Boundary terms in a cluster bound for the Hubbard model on the tetramerized chain at n = 1

Spin-½ electrons move on an infinite one-dimensional lattice with sites A, B, C and D in each cell. Each cell's bonds, with the far end's cell offset in brackets, are of three types:
  α (in tetramers): A–B, C–D, with t = 1
  β (in tetramers): B–C, with t = 1
  γ (between tetramers): D–A(1), with t = 0.3
Each site has two bonds.

  H = −Σ_bonds t T_ij + Σ_sites (U/2) q_i²,

with T_ij = Σ_σ (c†_iσ c_jσ + h.c.) and q_i = n_i − 1. Here U = 8. There is n = 1 electron per site, and e is the ground-state energy per site.

Take the cluster A0 B0 C0 D0 A1 B1, with sites numbered 1 to 6 in that order. Sites are named by position, so B1 is site B of cell 1. Which equalities between the means of equivalent operators raise its lower bound on e most, starting from equal weights?

Bounds are rounded outwards (lower ones down, upper ones up). Gaps and percentages come from the printed numbers.

Averaging a ground state over the lattice's symmetries keeps its energy and gives equivalent terms equal means. The equivalent sites are A ~ D and B ~ C. So if a cluster operator h has the same total coefficient, for each type of term, as one cell of H, then 4e = ⟨h⟩, which is at least the lowest level λ of h over all sectors of particle number and Sᶻ. Particle–hole symmetry makes a chemical potential unnecessary. A cluster's means refer to the lowest state of h, or to a mixture if there are several. The cluster has the bonds α 12 34 56, β 23, γ 45. Equal weights give
  h = −(2/3)(T_12 + T_34 + T_56) − T_23 − 0.3 T_45 + (8/3)(q_1² + q_2² + q_3² + q_4² + q_5² + q_6²),
and e ≥ −0.326129. The largest sector has 400 states. Some of the means that should agree are (uncertified)
  q_1² 0.040, q_4² 0.044, q_5² 0.056;
  q_2² 0.113, q_3² 0.113, q_6² 0.053;
  T_12 0.648, T_34 0.648, T_56 0.890.

Upper bounds come from trial states. Uncorrelated sites, filled at random so as to minimize just the on-site terms, have energy 0. A Hartree–Fock state (local spins up to 0.48, hardly any net spin) gives e ≤ −0.190971. Matrix-product states of bond dimension 16 and 40 give e ≤ −0.282272 and −0.282276. A gap is the distance from a lower bound to −0.282276, relative to the energy 0.282276 gained over the uncorrelated sites.

If operators F and G are equivalent in the lattice, a multiple of F − G may be added to h, and the best one forces ⟨F⟩ = ⟨G⟩. We write S_i for the spin at i, P_ij = c†_i↑ c†_i↓ c_j↓ c_j↑ + h.c., Y_ij = Σ_σ (c†_iσ c_jσ + h.c.)(n_i,−σ − n_j,−σ)² and S_ij = ½ c†_i σ c_j + h.c. (σ being the Pauli matrices). For the five types of operator whose means disagree most, among simple ones on up to three orbitals, imposing just the most violated relation gives
  Y_56 − Y_34, with mean 0.277: e ≥ −0.322029;
  S_3·S_4 − S_5·S_6, with mean 0.277: e ≥ −0.309603;
  T_56 − T_34, with mean 0.242: e ≥ −0.323020;
  q_3² T_56 − q_6² T_34, with mean 0.066: e ≥ −0.316093;
  q_3² − q_6², with mean 0.060: e ≥ −0.316870.
Each step below makes such trials and keeps the best, reoptimizing all coefficients. An arrow is a translation, and ~ another symmetry.
step | F | G | their sites | ⟨F⟩, ⟨G⟩ before | both after | lower bound | its rise as a share of the starting gap
1 | S_3·S_4 | S_5·S_6 | C0 D0 ~ A1 B1 | −0.427, −0.704 | −0.553 | −0.309603 | 38%
2 | q_2² | q_6² | B0 → B1 | 0.102, 0.048 | 0.076 | −0.302784 | 16%
3 | P_56 | P_12 | A1 B1 → A0 B0 | 0.075, 0.035 | 0.051 | −0.284971 | 41%
4 | S_4·S_13 | S_1·S_24 | D0 A0 C0 ~ A0 B0 D0 | 0.131, 0.103 | 0.115 | −0.284682 | 0.7%
5 | Y_12 | Y_34 | A0 B0 ~ C0 D0 | 0.832, 0.794 | 0.818 | −0.284553 | 0.3%
6 | S_4·S_35 | S_5·S_46 | D0 C0 A1 ~ A1 D0 B1 | −0.033, −0.053 | −0.040 | −0.284441 | 0.3%
7 | q_4² | q_1² | D0 ~ A0 | 0.055, 0.051 | 0.053 | −0.282787 | 3.8%
8 | S_4·S_6 | S_3·S_5 | D0 B1 ~ C0 A1 | 0.034, 0.031 | 0.031 | −0.282778 | 0.02%

At step 2 the largest mismatch, 0.071 between Y_56 and Y_34, would have gained 0.000305, against 0.006819 for the one kept. Steps 1, 3, 4, 5, 6 and 8 bring in operators that h did not contain. Rounded to three decimals, the final certificate adds to h
  0.316(S_3·S_4 − S_5·S_6) + 2.583(q_2² − q_6²) + 2.794(P_56 − P_12) + 0.206(S_4·S_13 − S_1·S_24) + 0.328(Y_12 − Y_34) − 0.001(S_4·S_35 − S_5·S_46) + 2.498(q_4² − q_1²) + 0.019(S_4·S_6 − S_3·S_5).
With 0, 1, 2, … electrons the lowest levels are about 16.00, 10.24, 4.88, 1.85, −0.93, −1.131, −1.131, −1.131, −0.93, 1.85, 4.88, 10.24, 16.00. The proved minimum gives e ≥ −1.131483/4 ≥ −0.282871. A separate certificate, not shown, has less rounded coefficients, and its own minimum over all particle numbers gives −0.282778.

Optimizing the weights of H's terms imposes 6 relations and gives −0.282910. Whole families, with X_ij = Σ_σ (c†_iσ c_jσ + h.c.)(n_i,−σ − ½) and R_kij = c†_k↑ c†_k↓ (c_i↓ c_j↑ + c_j↓ c_i↑) + h.c., add to that:
family | more relations | lower bound | share of that gap closed
+ S_k·S_ij | 4 | −0.282669 | 38%
+ q_k² T_ij | 8 | −0.282740 | 27%
+ q_k² S_i·S_j | 12 | −0.282742 | 26%
+ X_ij | 4 | −0.282744 | 26%
+ S_i·S_j | 4 | −0.282760 | 24%
+ R_kij | 4 | −0.282793 | 18%
+ q_k T_ij | 4 | −0.282815 | 15%
+ P_ij | 4 | −0.282837 | 12%
+ q_i² q_j² | 4 | −0.282853 | 9.0%
+ q_i q_j | 4 | −0.282855 | 8.7%
+ the families on up to two orbitals together | 22 | −0.282554 | 56%
+ the families on up to three orbitals together | 54 | −0.282547 | 57%
The first eight families' largest mismatches at the optimized weights are S_5·S_46 −0.014 against S_4·S_35 −0.039; q_3² T_45 0.014 against q_6² T_45 0.007; q_6² S_3·S_4 −0.047 against q_3² S_5·S_6 −0.051; X_64 0.001 against X_35 −0.011; S_1·S_2 −0.630 against S_5·S_6 −0.685; R_546 0.020 against R_435 0.018; q_4 T_35 −0.018 against q_5 T_46 −0.020; P_12 0.049 against P_56 0.047.
The family Y_ij, with two relations, gains next to nothing alone and has no row. The last row took 0.8 s from a warm start, and the eight chosen relations reach 99.5% of its gain over their starting point.

Result: −0.282547 ≤ e ≤ −0.282276, a gap of 0.096%. The lower bound comes from adding the families on up to three orbitals together, by a separate certificate that is not shown. The best mean-field energy found, −0.190971, is too high by 0.091305 to 0.091576.